Building the Kantorovich potential of three electrons on 11 sites of a triangular lattice

A finite lattice model has three electrons, at most one per site. Along two unit vectors at 60°, the sites are A (4,0), B (5,0), C (3,1), D (4,1), E (2,2), F (3,2), G (4,2), H (5,2), J (0,3), K (1,3), L (0,4):

       A B
      C D
     E F G H
  J K
   L

The Coulomb pair energy 100/r is rounded to w = 100, 58, 50, 38, 33, 29, 28, 25, 23, 22 at squared distances r² = 1, 3, 4, 7, 9, 12, 13, 16, 19, 21. The mean occupations are ρ = A 0.15, B 0.1, C 0.25, D 0.25, E 0.35, F 0.55, G 0.25, H 0.1, J 0.25, K 0.5, L 0.25. A plan is a mixture of configurations (lists of occupied sites) with these means, and V is the least mean repulsion of any plan. No quantum state with these occupations has less.

The pair energies are
    B   C   D   E   F   G   H  J   K   L
A 100 100 100  50  58  50  38 28  33  25
B      58 100  38  50  58  50 23  28  22
C         100 100 100  58  38 38  50  33
D              58 100 100  58 29  38  28
E                 100  50  33 58 100  50
F                     100  50 38  58  38
G                         100 28  38  29
H                             22  28  23
J                                100 100
K                                    100

Given any potential u on the sites, call a configuration's repulsion minus its sum of u its net energy. If c is the lowest of the 165 net energies, averaging gives V ≥ c + Σ u_i ρ_i. Start from the Hartree potential Σ_{j≠i} w_ij ρ_j, rounded: u = A 155, B 140, C 197, D 189, E 199, F 177, G 169, H 124, J 149, K 159, L 144. The lowest is DEL, with c = 136 − 189 − 199 − 144 = −396, so V ≥ −396 + 508.15 = 112.15.

If every lowest configuration has at most k electrons in a set S, but ρ(S) > k, raising u on S by δ gains δ(ρ(S) − k), until a fuller configuration ties. Each step scans many sets for an S with a large gain. It lists the configurations that are lowest, then one that ties with them soonest and its present net energy. A site written twice counts double, and is raised by 2δ.
1. S = ABFHK has ρ = 1.4 but gets none from DEL. CHK has 2 there, at 116 − 197 − 124 − 159 = −364, so δ = 32/2 = 16. Now u = (171, 156, 197, 189, 199, 193, 169, 140, 149, 175, 144), c = −396, V ≥ 134.55.
2. S = CEFJKL has ρ = 2.15 but gets 2 from CHK, DEL. CFJ has 3 there, at 176 − 197 − 193 − 149 = −363, so δ = 33. Now u = (171, 156, 230, 189, 232, 226, 169, 140, 182, 208, 177), c = −462, V ≥ 139.5.
3. S = DFGH has ρ = 1.15 but gets 1 from CFJ, CFL, CHK, DEL. FHJ has 2 there, at 110 − 226 − 140 − 182 = −438, so δ = 24. Now u = (171, 156, 230, 213, 232, 250, 193, 164, 182, 208, 177), c = −486, V ≥ 143.1.
4. S = ABEFG has ρ = 1.4 but gets at most 1 from CFJ, CFL, CHK, DEL, FHJ, FHK. AFK has 2 there, at 149 − 171 − 250 − 208 = −480, so δ = 6. Now u = (177, 162, 230, 213, 238, 256, 199, 164, 182, 208, 177), c = −492, V ≥ 145.5.
5. S = EFG has ρ = 1.15 but gets 1 from AFK, CFJ, CFL, DEL, FHJ, FHK. EGL has 2 there, at 129 − 238 − 199 − 177 = −485, so δ = 7. Now u = (177, 162, 230, 213, 245, 263, 206, 164, 182, 208, 177), c = −499, V ≥ 146.55.
6. S = BDEFGJK has ρ = 2.25 but gets at most 2 from AFK, CFJ, CFL, DEL, EGL, FHJ, FHK. BFK has 3 there, at 136 − 162 − 263 − 208 = −497, so δ = 2. Now u = (177, 164, 230, 215, 247, 265, 208, 164, 184, 210, 177), c = −503, V ≥ 147.05.
7. S = DFG has ρ = 1.05 but gets 1 from AFK, BFK, CFJ, DEL, EGJ, EGL, FHJ, FHK. DFJ has 2 there, at 167 − 215 − 265 − 184 = −497, so δ = 6. Now u = (177, 164, 230, 221, 247, 271, 214, 164, 184, 210, 177), c = −509, V ≥ 147.35.
8. S = CDEFGK has ρ = 2.15 but gets at most 2 from AFK, BFK, CFJ, DEL, DFJ, EGJ, EGL, FHJ, FHK. CGK has 3 there, at 146 − 230 − 214 − 210 = −508, so δ = 1. Now u = (177, 164, 231, 222, 248, 272, 215, 164, 184, 211, 177), c = −511, V ≥ 147.5.
9. S = CDEEFFGK has ρ = 3.05 but gets 3 from AFK, BFK, CFJ, CGK, DEL, DFJ, EGJ, EGL, FHK. DFK has 4 there, at 196 − 222 − 272 − 211 = −509, so δ = 2. Now u = (177, 164, 233, 224, 252, 276, 217, 164, 184, 213, 177), c = −517, V ≥ 147.6.

The lowest configurations can now be mixed into ρ, and such a plan attains the bound:
probability | configuration | repulsion | sum of u
0.2 | DEL | 58 + 28 + 50 = 136 | 653
0.15 | AFK | 58 + 33 + 58 = 149 | 666
0.15 | CFJ | 100 + 38 + 38 = 176 | 693
0.1 | BFK | 50 + 28 + 58 = 136 | 653
0.1 | CGK | 58 + 50 + 38 = 146 | 663
0.1 | EGJ | 50 + 58 + 28 = 136 | 653
0.1 | FHK | 50 + 58 + 28 = 136 | 653
0.05 | DFK | 100 + 38 + 58 = 196 | 713
0.05 | EGL | 50 + 50 + 29 = 129 | 646
Hence V = 0.2·136 + 0.15·149 + 0.15·176 + 0.1·136 + 0.1·146 + 0.1·136 + 0.1·136 + 0.05·196 + 0.05·129 = 147.6, which is 106.29 below the mean field, Σ_{i<j} w_ij ρ_i ρ_j = 253.89. Relative to that 106.29, the gap was 33% initially, 7.6% after step 2, 0.99% after step 5, 0.24% after step 7 and 0.094% after step 8.

Other starting points would have given:
trial potential | u, rounded | lowest | V ≥ | gap
zero | 0, 0, 0, 0, 0, 0, 0, 0, 0, 0, 0 | AHL | 86 | 58%
the Fermi–Amaldi potential, 2/3 of Σ_{j≠i} w_ij ρ_j | 104, 93, 131, 126, 132, 118, 112, 83, 99, 106, 96 | CGL | 119.3 | 27%
the potential of ρ less the one unit of charge nearest the site (its own first) | 81, 71, 122, 114, 134, 132, 94, 65, 74, 109, 69 | DEL | 137 | 10%